Zero-energy scattering off a soft barrier

(a) In three dimensions H = −∇² + V (ħ²/2m = 1), with V = 6 − 2r for r < 1 and V = 0 beyond. The regular zero-energy solution with ℓ = 1 has the radial part r(1 − a/r³) outside. Enclose a.
(b) The regular zero-energy solution with ℓ = 2 has the radial part r²(1 − a/r⁵) outside. The rest is as in (a).

Bounds are rounded outwards (lower ones down, upper ones up). Gaps and percentages come from the rounded numbers as printed.

(a) Write that part as rf. Then f + Kf = 1, where K takes each rⁿ in Vf to ((n + 5)/3 − rⁿ⁺²)/((n + 2)(n + 5)). K is positive for the product (f, g) = (1/3)∫Vfg r⁴dr, and a = (1, (1 + K)⁻¹1). The Born terms are mₖ = (1, Kᵏ1).

m₀ = (1, 1) = 2/5 − 1/9 = 13/45. As K ≥ 0, a ≤ 13/45 < 0.28889.

K1 = 7/9 − 3r²/5 + r³/9, so m₁ = (1, K1) = 14/45 − 7/81 − 6/35 + 7/90 − 2/243 = 2089/17010. Schwinger's a ≥ 2(1, g) − (g, (1 + K)g) with constant g gives a ≥ m₀²/(m₀ + m₁) = (13/45)²/(7003/17010) = 7098/35015 > 0.20271.

m₂ = (K1, K1) = 98/405 − 49/729 − 4/15 + 49/405 + 3674/54675 − 19/375 + 46/4455 − 1/1458 = 332293/6014250. The same step on m₀ − a = (1, K(1 + K)⁻¹1) gives a ≤ m₀ − m₁²/(m₁ + m₂) = 13/45 − (2089/17010)²/(3748163/21049875) < 0.20419.

So 0.20271 ≤ a ≤ 0.20419, a gap of 0.73% of a itself. Numerically (uncertified) a ≈ 0.204053. On the same scale the lower bound misses it by 0.66%, and the upper bounds 0.28889 and 0.20419 by 42% and 0.067%. The partial sums of the Born series Σ(−1)ᵏmₖ are 0.289, 0.166 and 0.221.

(b) Write that part as r²f. Then f + Kf = 1, where K takes each rⁿ in Vf to ((n + 7)/5 − rⁿ⁺²)/((n + 2)(n + 7)). K is positive for the product (f, g) = (1/5)∫Vfg r⁶dr, and a = (1, (1 + K)⁻¹1).

m₀ = (1, 1) = 6/35 − 1/20 = 17/140. As K ≥ 0, a ≤ 17/140 < 0.121429.

K1 = 7/15 − 3r²/7 + r³/12, so m₁ = (1, K1) = 2/25 − 7/300 − 2/35 + 19/700 − 1/330 = 13/550. Schwinger's a ≥ 2(1, g) − (g, (1 + K)g) with constant g gives a ≥ m₀²/(m₀ + m₁) = (17/140)²/(1117/7700) = 3179/31276 > 0.101643.

m₂ = (K1, K1) = 14/375 − 49/4500 − 4/75 + 19/750 + 2087/121275 − 13/980 + 31/10920 − 1/5040 = 211403/42042000. The same step on m₀ − a = (1, K(1 + K)⁻¹1) gives a ≤ m₀ − m₁²/(m₁ + m₂) = 17/140 − (13/550)²/(1205123/42042000) < 0.101939.

So 0.101643 ≤ a ≤ 0.101939, a gap of 0.29% of a itself. Numerically (uncertified) a ≈ 0.1019213. On the same scale the lower bound misses it by 0.27%, and the upper bounds 0.121429 and 0.101939 by 19% and 0.017%. The partial sums of the Born series Σ(−1)ᵏmₖ are 0.121, 0.0978 and 0.103.